Stretching zero-point energy of thioacetamide

Consider the 8 bonds of thioacetamide (SMILES CC(N)=S), leaving out all other motion: 1 is C–C (1.514 Å, a = 1.81 Å⁻¹); 2 is C–S (1.657 Å, a = 1.78 Å⁻¹); 3 is C–N (1.349 Å, a = 2.03 Å⁻¹); 4 and 5 are C–H (1.100 Å, a = 1.93 Å⁻¹); 6 is C–H (1.102 Å, a = 1.95 Å⁻¹); 7 is N–H (1.014 Å, a = 2.13 Å⁻¹); 8 is N–H (1.013 Å, a = 2.15 Å⁻¹). With Δrᵢ a bond's extension and aᵢ its Morse parameter, let xᵢ = aᵢΔrᵢ ∈ ℝ, pᵢ = −i∂/∂xᵢ and yᵢ = 1 − exp(−xᵢ). Wilson's kinetic matrix and B3LYP/def2-SVP force constants, rounded and without couplings under 0.4%, give symmetric matrices g and f. In cm⁻¹, H = p·gp + y·fy, with

p·gp = 9.2p₁² + 6.12p₂² + 10.8p₃² + 67.5(p₄² + p₅²) + 68.9p₆² + 81.3p₇² + 82.9p₈² − 4.8p₁p₂ − 4.4p₁p₃ − 3.3(p₁p₄ + p₁p₅) − 3.9p₁p₆ − 5.5p₂p₃ − 5p₃p₇ − 5.6p₃p₈ − 3p₄p₅ − 3.4(p₄p₆ + p₅p₆) − 5.4p₇p₈,
y·fy = 35200y₁² + 45900y₂² + 47200y₃² + 36300(y₄² + y₅²) + 34600y₆² + 40700y₇² + 39900y₈² + 6000y₁y₂ + 4300y₁y₃ + 750(y₁y₄ + y₁y₅) + 540y₁y₆ + 12000y₂y₃ − 580y₂y₇ − 480y₂y₈ + 410y₃y₆ + 1600y₃y₇ + 1000y₃y₈ + 360y₄y₅ − 530y₇y₈.

Bound its lowest eigenvalue E. All claims are about this model, not about experiment.

Bounds, including any figure marked "at least", are rounded outwards (lower ones down, upper ones up); within lower bounds, ε and d·η/2 are rounded up, and the bonds' energies down. The percentages below come from the printed numbers.

Uncoupled, each bond would be a Morse oscillator with energy √(gᵢᵢfᵢᵢ) − gᵢᵢ/4, in all 566.769 + 528.478 + 711.275 + 2·1548.452 + 1526.776 + 1798.716 + 1797.986 = 10026.904. Since |2gᵢⱼpᵢpⱼ| ≤ ε(gᵢᵢpᵢ² + gⱼⱼpⱼ²) for ε = |gᵢⱼ|/√(gᵢᵢgⱼⱼ), and likewise for f, paying for the cross terms leaves the shares (0.247, 0.341, 0.261, 0.885, 0.885, 0.872, 0.882, 0.873) of the gᵢᵢ and (0.842, 0.783, 0.781, 0.984, 0.984, 0.986, 0.967, 0.975) of the fᵢᵢ. So E ≥ 258.95 + 273.34 + 321.64 + 2·1445.81 + 1416.65 + 1661.99 + 1659.83 = 8484.02, and with one quantum in bond 1 the next level is at least 8998.51.

Completing a square with any vector field F(x) gives p·gp ≥ div F − F·g⁻¹F. Take F = N(y − η) for a matrix N with diagonal d, so that div F = Σdᵢ(1 − yᵢ), and put η = f⁻¹d/2. What remains is a quadratic form, and

E ≥ tr N − d·η/2 whenever f − Nᵀg⁻¹N ⪰ 0.

For N = diag(300.9, 299.9, 428.4, 1487.2, 1487.2, 1453.5, 1718.6, 1708.5) that matrix has the pivots 22200, 24600, 22800, 3090, 2780, 1850, 2990, 7.31, and E ≥ 8884.2 − 83.75. The choice N = √(gf) makes the matrix vanish. Its trace is half the sum of the harmonic frequencies 788.5, 1212.9, 1442.5, 3040.7, 3150.9, 3157.4, 3566.7, 3709.3, which before their rounding is at least 10034.45. It has d = (544.42, 494.29, 687.27, 1564.71, 1564.71, 1543.31, 1818.06, 1817.69) and η = (0.00638, 0.00448, 0.00570, 0.0214, 0.0214, 0.0222, 0.0224, 0.0229), whose unrounded values give d·η/2 ≤ 96.57.

From above, take the product of exp(−bᵢ(1 − mᵢ)xᵢ + bᵢyᵢ), with b = (61.86, 86.6, 66.11, 23.19, 23.19, 22.41, 22.37, 21.94) and means ⟨y⟩ = m = (0.00668, 0.00482, 0.00593, 0.0214, 0.0214, 0.0222, 0.0224, 0.0229). Its energy is 4965.52 (kinetic) + 4965.68 (variances) + 97.12 (m·fm). Ritz's method multiplies it by polynomials in y. Each distance below is to the best opposite bound, 9937.88 or 9938.26, relative to the anharmonic correction 96.57.

method | bound | distance | time
N diagonal | ≥ 8800.45 | 1180% | 30 ms
N on bonds that meet (32 entries) | ≥ 9922.8 | 16% | 60 ms
N full (64 entries) | ≥ 9937.88 | 0.39% | 30 ms
degree 0 (1 function) | ≤ 10028.4 | 94% | 60 ms
degree 2 (45 functions) | ≤ 9946.2 | 8.6% | 70 ms
degree 4 (495 functions) | ≤ 9939.0 | 1.2% | 100 ms
degree 6 (3003 functions) | ≤ 9938.26 | 0.39% | 300 ms

Temple's inequality cannot start, since 8998.51 is 940 below the trial energy. So 9937.88 ≤ E ≤ 9938.26 for thioacetamide, and the uncoupled value is too high by at least 88.

Forcing some entries of N to zero, and maximizing its trace again, shows what the 5 kinds of pair with the largest |NᵢⱼNⱼᵢ| are worth; the loss is the fall in the lower bound. Couplings are relative to the geometric mean of the diagonal, and the correlation of the y's is the Ritz state's.

pairs | bonds | in g | in f | correlation | loss
(1,2) | C–C, C–S | −0.320 | 0.075 | −0.213 | 160
(2,3) | C–S, C–N | −0.338 | 0.129 | −0.242 | 150
(1,3) | C–C, C–N | −0.221 | 0.053 | −0.141 | 130
(3,8) | C–N, N–H | −0.094 | 0.012 | −0.049 | 61
(7,8) | N–H, N–H | −0.033 | −0.007 | −0.013 | 71

For other masses, recalculate the full N, and the Ritz value at degree 6 with b and m adapted to the new g. A deuteron on bond 4 makes g₄₄ = 36.37 and 9528.12 ≤ E ≤ 9528.50. A deuteron on bond 6 makes g₆₆ = 37.12 and 9533.64 ≤ E ≤ 9534.02. A deuteron on bond 7 makes g₇₇ = 43.39 and 9455.22 ≤ E ≤ 9455.60. A deuteron on bond 8 makes g₈₈ = 44.27 and 9455.61 ≤ E ≤ 9455.99. In this model deuterium therefore prefers bond 7 (N–H), by at least 0.010 cm⁻¹.

Gaps and ratios use the printed bounds unless stated. Intermediate decimals and uncertified values are each rounded from full precision. The final lower bound is that of the full N, kept to eight decimals.